Building the Kantorovich potential of three electrons on 8 sites of a square lattice

A finite lattice model has three electrons, at most two per site. The sites are A (1,0), B (1,1), C (2,1), D (0,2), E (1,2), F (2,2), G (0,3), H (2,3):

    A
    B C
  D E F
  G   H

The Coulomb pair energy 100/r is rounded to w = 100, 71, 50, 45, 35, 32 at squared distances r² = 1, 2, 4, 5, 8, 10. A pair on one site has w = 300. The mean occupations are ρ = A 0.1, B 0.2, C 0.25, D 0.25, E 0.35, F 0.5, G 0.45, H 0.9. A plan is a mixture of configurations (lists of occupied sites) with these means, and V is the least mean repulsion of any plan. No quantum state with these occupations has less.

The pair energies are
    A   B   C   D   E   F   G   H
A 300 100  71  45  50  45  32  32
B     300 100  71 100  71  45  45
C         300  45  71 100  35  50
D             300 100  50 100  45
E                 300 100  71  71
F                     300  45 100
G                         300  50
H                             300

Given any potential u on the sites, call a configuration's repulsion minus its sum of u its net energy. If c is the lowest of the 112 net energies, averaging gives V ≥ c + Σ u_i ρ_i. Start from the Hartree potential Σ_j w_ij ρ_j, rounded: u = A 162, B 244, C 249, D 250, E 319, F 351, G 273, H 403. The lowest is FGH, with c = 195 − 351 − 273 − 403 = −832, so V ≥ −832 + 962.45 = 130.45.

If every lowest configuration has at most k electrons in a set S, but ρ(S) > k, raising u on S by δ gains δ(ρ(S) − k), until a fuller configuration ties. Each step scans many sets for an S with a large gain. It lists the configurations that are lowest, then one that ties with them soonest and its present net energy.
1. S = ABCDE has ρ = 1.15 but gets none from FGH. DFH has 1 there, at 195 − 250 − 351 − 403 = −809, so δ = 23. Now u = (185, 267, 272, 273, 342, 351, 273, 403), c = −832, V ≥ 156.9.
2. S = ABCDEFG has ρ = 2.1 but gets 2 from DFH, FGH. EFG has 3 there, at 216 − 342 − 351 − 273 = −750, so δ = 82. Now u = (267, 349, 354, 355, 424, 433, 355, 403), c = −996, V ≥ 165.1.
3. S = AB has ρ = 0.3 but gets none from DFH, EFG, FGH. BFG has 1 there, at 161 − 349 − 433 − 355 = −976, so δ = 20. Now u = (287, 369, 354, 355, 424, 433, 355, 403), c = −996, V ≥ 171.1.
4. S = A has ρ = 0.1 but gets none from BFG, DFH, EFG, FGH. AEH has 1 there, at 153 − 287 − 424 − 403 = −961, so δ = 35. Now u = (322, 369, 354, 355, 424, 433, 355, 403), c = −996, V ≥ 174.6.
5. S = BCH has ρ = 1.35 but gets at most 1 from AEH, BFG, DFH, EFG, FGH. BFH has 2 there, at 216 − 369 − 433 − 403 = −989, so δ = 7. Now u = (322, 376, 361, 355, 424, 433, 355, 410), c = −1003, V ≥ 177.05.
6. S = ACDG has ρ = 1.05 but gets at most 1 from AEH, BFG, BFH, CEH, DFH, FGH. CGH has 2 there, at 135 − 361 − 355 − 410 = −991, so δ = 12. Now u = (334, 376, 373, 367, 424, 433, 367, 410), c = −1015, V ≥ 177.65.
7. S = DEG has ρ = 1.05 but gets 1 from AEH, BFG, CEH, CGH, DFH, FGH. EGH has 2 there, at 192 − 424 − 367 − 410 = −1009, so δ = 6. Now u = (334, 376, 373, 373, 430, 433, 373, 410), c = −1021, V ≥ 177.95.
8. S = BH has ρ = 1.1 but gets 1 from AEH, BFG, CEH, CGH, DFH, EGH, FGH. BGH has 2 there, at 140 − 376 − 373 − 410 = −1019, so δ = 2. Now u = (334, 378, 373, 373, 430, 433, 373, 412), c = −1023, V ≥ 178.15.

The lowest configurations can now be mixed into ρ, and such a plan attains the bound:
probability | configuration | repulsion | sum of u
0.25 | DFH | 50 + 45 + 100 = 195 | 1218
0.2 | CEH | 71 + 50 + 71 = 192 | 1215
0.15 | FGH | 45 + 100 + 50 = 195 | 1218
0.1 | AEH | 50 + 32 + 71 = 153 | 1176
0.1 | BFG | 71 + 45 + 45 = 161 | 1184
0.1 | BGH | 45 + 45 + 50 = 140 | 1163
0.05 | CGH | 35 + 50 + 50 = 135 | 1158
0.05 | EGH | 71 + 71 + 50 = 192 | 1215
Hence V = 0.25·195 + 0.2·192 + 0.15·195 + 0.1·153 + 0.1·161 + 0.1·140 + 0.05·135 + 0.05·192 = 178.15, which is 303.38 below the mean field, ½Σ_ij w_ij ρ_i ρ_j = 481.53. Relative to that 303.38, the gap was 16% initially, 4.3% after step 2, 1.2% after step 4, 0.16% after step 6 and 0.066% after step 7.

Other starting points would have given:
trial potential | u, rounded | lowest | V ≥ | gap
zero | 0, 0, 0, 0, 0, 0, 0, 0 | AGH | 114 | 21%
the Fermi–Amaldi potential, 2/3 of Σ_j w_ij ρ_j | 108, 163, 166, 167, 212, 234, 182, 269 | FGH | 151.85 | 8.7%
the potential of ρ less the one unit of charge nearest the site (its own first) | 72, 107, 100, 100, 149, 151, 92, 123 | AFG | 165.35 | 4.2%